The magnetization curve of the spin-½ Heisenberg distorted diamond chain

Each cell n ∈ ℤ has spins aₙ, bₙ and cₙ of length ½ (ħ = 1), and

H = H₀ − h Sᶻ_total, with H₀ = Σₙ [aₙ·bₙ + cₙ·aₙ₊₁ + 0.5 bₙ·cₙ + 0.25 (aₙ·cₙ + bₙ·aₙ₊₁)].

Bound M, the ground state's Sᶻ per cell, for h ≥ 0.

Bounds on energies, M and h are rounded outwards (lower ones down, upper ones up). Widths come from the printed bounds.

Let e(h) be the ground-state energy per cell. At h = 1.4, the translates of

K = 0.55 a₂·b₂ + 0.45 a₃·b₃ + 0.45 c₁·a₂ + 0.55 c₂·a₃ + 0.5 b₂·c₂ + 0.25 a₂·c₂ + 0.25 b₂·a₃ − 0.7 aᶻ₂ − 0.7 aᶻ₃ − 0.85 bᶻ₂ − 0.55 bᶻ₃ − 0.55 cᶻ₁ − 0.85 cᶻ₂

add up to H. The lowest sectors of K begin at −1.150 for total Sᶻ = 0 (20 states), −1.67702 for 1 (15), −1.594 for 2 (6) and −1.35 for 3 (1). So e(1.4) ≥ −1.6771.

Below, L ≤ e comes in the same way from clusters of up to ten spins, with the best added operator that cancels between translates. These are separate certificates, which are not printed, and L(1.4) = −1.67449 improves on the bound from K. A matrix-product state with ⟨H₀⟩ ≤ ε and magnetization m (both rounded safely) gives e ≤ U = ε − hm, rounded up. Reversing all spins shows that M ≥ 0 for h > 0. A ground state at h is a trial state at h′, so (h′ − h)M ≤ U(h) − L(h′), and the best h′ on each side gives the last column. A cluster certificate proves M = 1.5 for h > 1.876.

h | ε | m | U | L | proved M
0 | −1.07 | 0 | −1.07 | −1.0769 | within ±0.13
0.2 | −1.0468 | 0.2152 | −1.0898 | −1.0948 | 0.06 to 0.43
0.4 | −0.97447 | 0.5 | −1.17447 | −1.17449 | 0.39 to 0.51
0.6 | −0.97447 | 0.5 | −1.27447 | −1.27449 | 0.49990 to 0.50003
0.8 | −0.97447 | 0.5 | −1.37447 | −1.37449 | 0.49995 to 0.50004
1 | −0.97447 | 0.5 | −1.47447 | −1.47449 | 0.49996 to 0.50005
1.2 | −0.97447 | 0.5 | −1.57447 | −1.57449 | 0.49997 to 0.50010
1.4 | −0.97447 | 0.5 | −1.67447 | −1.67449 | 0.499 to 0.548
1.6 | −0.5961 | 0.7402 | −1.7804 | −1.7839 | 0.52 to 0.97
1.8 | 0.0647 | 1.1297 | −1.9687 | −1.9738 | 0.92 to 1.41
2 | 0.75 | 1.5 | −2.25 | −2.25 | 1.5

The trial energy −0.97447 − 0.5h exceeds L(0.4) by at most 0.00002 and L(1.4) by at most 0.00002, so 0.5 − 0.00002/(h − 0.4) ≤ M ≤ 0.5 + 0.00002/(1.4 − h) in between. For 0.65 ≤ h ≤ 1.15, this keeps M within 0.49992 to 0.50008, where 1/2 is 1/3 of saturation. The trial state at h = 0.4 has, averaged over n, ⟨aᶻₙ⟩ = −0.178, ⟨bᶻₙ⟩ = 0.339, ⟨cᶻₙ⟩ = 0.339, ⟨aₙ·bₙ⟩ = −0.499, ⟨cₙ·aₙ₊₁⟩ = −0.499, ⟨bₙ·cₙ⟩ = 0.122, ⟨aₙ·cₙ⟩ = −0.075 and ⟨bₙ·aₙ₊₁⟩ = −0.075.

At h = 1, the rows 0.4 and 1.4 give (−1.17449 + 1.47447)/0.6 ≤ M ≤ (−1.47447 + 1.67449)/0.4. That interval depends on the cluster (a run of sites in the order a₁, b₁, c₁, a₂, …) as follows. The row c₁…b₃ beats the −1.6771 of K on the same cluster, because K has only simple weights and no other added operator.

best of up to three clusters of each length, by the sum of both L | L(0.4) | L(1.4) | M(1) | width, as a part of saturation | time
a₁…a₂ | −1.52 | −1.722 | 0 to 0.62 | 41% | 0.07 s
a₁…b₂ | −1.187 | −1.6779 | 0.479 to 0.509 | 2.0% | 0.1 s
c₁…b₃ | −1.1768 | −1.6768 | 0.4961 to 0.5059 | 0.65% | 0.2 s
b₁…b₃ | −1.17529 | −1.67512 | 0.4986 to 0.5017 | 0.21% | 0.3 s
a₁…b₃ | −1.17454 | −1.67454 | 0.49988 to 0.50018 | 0.020% | 0.7 s
a₁…c₃ | −1.17454 | −1.67454 | 0.49988 to 0.50018 | 0.020% | 2 s
first table (up to 10 spins) | −1.17449 | −1.67449 | 0.49996 to 0.50005 | 0.0060% | 14 s

The rounded table can't prove an exactly flat plateau, but it limits how wide one can be. A state of magnetization M has ⟨H₀⟩ ≥ L + hM for every row of the first table. To be a ground state it must lie at or below every trial energy, which is possible only between the fields listed here for chosen values of M.

M | ⟨H₀⟩ ≥ | lowest h | highest h
0 | −1.0769 | 0 | (−1.0468 + 1.0769)/0.2152 ≤ 0.14
1/2 | −0.97449 | (−0.97449 + 1.0468)/(0.5 − 0.2152) ≥ 0.25 | (−0.5961 + 0.97449)/(0.7402 − 0.5) ≤ 1.58
1 | −0.1738 | (−0.1738 + 0.5961)/(1 − 0.7402) ≥ 1.62 | (0.0647 + 0.1738)/(1.1297 − 1) ≤ 1.84